When does the square well first bind in the s wave? Pointwise and averaged bounds

Take H = −∇² − g v(r) (ħ = 1, mass ½) in the continuum in three dimensions, with v(r) = 1 for r < 1 and v = 0 beyond. Bound states with ℓ = 0 appear at g = g₁, g₂, …. Write the radial function at zero energy as f, and bound g₁ by iterating from f₀ = 1 − r/2. Compare the start 1 − r²/3, and the case of ℓ = 1.

Bounds are rounded outwards (lower ones down, upper ones up), and Temple's parameter ρ is rounded down. Errors and gaps come from the printed numbers.

Let h = Gf be the bounded solution of −h″ − 2h′/r = v f on r ≤ 1 with h′(1) = −h(1), which joins on to the radial function 1/r outside. G has a positive kernel and eigenvalues 1/gⱼ, so g₁ lies between the extremes of f/Gf for any positive f (Collatz–Wielandt). Put fₙ₊₁ = Gfₙ.

v f₀ = 1 − r/2
f₁ = 1/3 − r²/6 + r³/24
f₀/f₁ has its minimum (1/2)/(5/24) = 12/5 = 2.4 at r = 1, and has its maximum 1/(1/3) = 3 at r = 0. Indeed f₀ − (12/5)f₁ = (1 − r)²(2 − r)/10 ≥ 0.
v f₁ = 1/3 − r²/6 + r³/24
f₂ = 2/15 − r²/18 + r⁴/120 − r⁵/720
f₁/f₂ has its minimum (5/24)/(61/720) = 150/61 ≈ 2.4590 at r = 1, and has its maximum (1/3)/(2/15) = 5/2 = 2.5 at r = 0. Indeed f₁ − (150/61)f₂ = (1 − r)²(8 + 16r − 20r² + 5r³)/1464 ≥ 0.
v f₂ = 2/15 − r²/18 + r⁴/120 − r⁵/720
f₃ = 17/315 − r²/45 + r⁴/360 − r⁶/5040 + r⁷/40320
f₂/f₃ has its minimum (61/720)/(277/8064) = 3416/1385 ≈ 2.4664 at r = 1, and has its maximum (2/15)/(17/315) = 42/17 ≈ 2.4706 at r = 0.

G is symmetric, so aᵢ₊ⱼ = ∫₀¹ r² v fᵢ fⱼ dr depends only on i + j, and each aₖ/aₖ₊₁ is a Rayleigh quotient above g₁.
a₀ = 1/3 − 1/4 + 1/20 = 2/15 ≈ 0.1333333
a₁ = 1/9 − 1/24 − 1/30 + 1/48 − 1/336 = 17/315 ≈ 0.05396825, a₀/a₁ = 42/17 ≈ 2.470588
a₂ = 2/45 − 1/60 − 1/90 + 1/216 + 1/840 − 1/1440 + 1/12960 = 62/2835 ≈ 0.02186949, a₁/a₂ = 153/62 ≈ 2.467742
a₃ = 1382/155925 ≈ 0.008863236, a₂/a₃ = 1705/691 ≈ 2.467438
a₄ = 21844/6081075 ≈ 0.003592128, a₃/a₄ = 26949/10922 ≈ 2.467405

Temple's inequality needs a number ρ ≤ g₂. Here Tr G = ∫₀¹ r v dr = 1/2 = 0.5, so g₁ ≤ a₁/a₂ ≤ 2.468 gives g₂ ≥ 1/(1/2 − 1/2.468) ≥ 10.5. With ρ = 10.5, g₁ ≥ (ρaₖ₊₁ − aₖ)/(ρaₖ₊₂ − aₖ₊₁) if the numerator is positive, and k = 0 gives about 0.4333333/0.1756614. The row for fₙ gives the extremes of fₙ₋₁/fₙ, and then Temple's lower and Rayleigh's upper bound from the unrounded moments up to a₂ₙ, each pair with its relative gap.

iterate | least ratio | greatest | gap/g₁ | Temple | Rayleigh | gap/g₁
f₁ | 2.400 | 3.00 | 24% | 2.46686 | 2.46775 | 0.036%
f₂ | 2.4590 | 2.500 | 1.7% | 2.4673950 | 2.4674053 | 0.00042%
f₃ | 2.46642 | 2.4706 | 0.17% | 2.467401025 | 2.467401152 | 5.1×10⁻⁶%

A validated node count gives 2.467401100 < g₁ < 2.467401101, and g₂ ≈ 22.21. Measured from the middle of that interval, the last step divided the least ratio's error by 8.6 and Rayleigh's by 82.

Starting instead from f₀ = 1 − r²/3:
v f₀ = 1 − r²/3
f₁ = 5/12 − r²/6 + r⁴/60
f₀/f₁ has its minimum 1/(5/12) = 12/5 = 2.4 at r = 0, and has its maximum (2/3)/(4/15) = 5/2 = 2.5 at r = 1. Indeed f₀ − (12/5)f₁ = r²(5 − 3r²)/75 ≥ 0.
v f₁ = 5/12 − r²/6 + r⁴/60
f₂ = 61/360 − 5r²/72 + r⁴/120 − r⁶/2520
f₁/f₂ has its minimum (5/12)/(61/360) = 150/61 ≈ 2.4590 at r = 0, and has its maximum (4/15)/(34/315) = 42/17 ≈ 2.4706 at r = 1. Indeed f₁ − (150/61)f₂ = r²(105 − 98r² + 25r⁴)/25620 ≥ 0.
a₀ = 1/3 − 2/15 + 1/63 = 68/315 ≈ 0.2158730
a₁ = 5/36 − 11/180 + 13/1260 − 1/1620 = 248/2835 ≈ 0.08747795, a₀/a₁ = 153/62 ≈ 2.467742
a₂ = 61/1080 − 17/675 + 17/3780 − 1/2835 + 1/83160 = 5528/155925 ≈ 0.03545294, a₁/a₂ = 1705/691 ≈ 2.467438
So a₁/a₂ gives g₁ ≤ 2.467439, an error of 0.0015% instead of 0.014%, and f₁/f₂ lies between 2.4590 and 2.4706, a gap of 0.47% instead of 1.7%.

For ℓ = 1, the radial function is r f, −h″ − 4h′/r = v f with h′(1) = −3h(1), and aᵢ₊ⱼ = ∫₀¹ r⁴ v fᵢ fⱼ dr. From f₀ = 1 − 3r/4:
v f₀ = 1 − 3r/4
f₁ = 1/12 − r²/10 + r³/24
f₀/f₁ has an interior minimum just above 9.75 at r ≈ 0.64, and has its maximum 1/(1/12) = 12 at r = 0.
v f₁ = 1/12 − r²/10 + r³/24
f₂ = 1/120 − r²/120 + r⁴/280 − r⁵/960
f₁/f₂ has an interior minimum just above 9.856 at r ≈ 0.63, and has its maximum (1/12)/(1/120) = 10 at r = 0.
a₀ = 1/5 − 1/4 + 9/112 = 17/560 ≈ 0.03035714
a₁ = 1/60 − 1/96 − 1/70 + 7/480 − 1/288 = 31/10080 ≈ 0.003075397, a₀/a₁ = 306/31 ≈ 9.870968
a₂ = 1/600 − 1/960 − 1/840 + 1/1280 + 1/2520 − 1/2688 + 1/14080 = 691/2217600 ≈ 0.0003115981, a₁/a₂ = 6820/691 ≈ 9.869754
a₃ = 5461/172972800 ≈ 0.00003157144, a₂/a₃ = 53898/5461 ≈ 9.869621
a₄ ≈ 3.198855×10⁻⁶, a₃/a₄ = 9174480/929569 ≈ 9.869606
Tr G = 1/6 ≈ 0.16667 and g₁ ≤ a₁/a₂ ≤ 9.87 allow ρ = 15.3. Temple's quotient at f₂ is about 0.00017144487/0.000017371041, so the moments give 9.869579 ≤ g₁ ≤ 9.8696063, while f₁/f₂ lies between 9.856 and 10.00. These gaps are 0.00028% and 1.5% of the node count's g₁ ≈ 9.8696.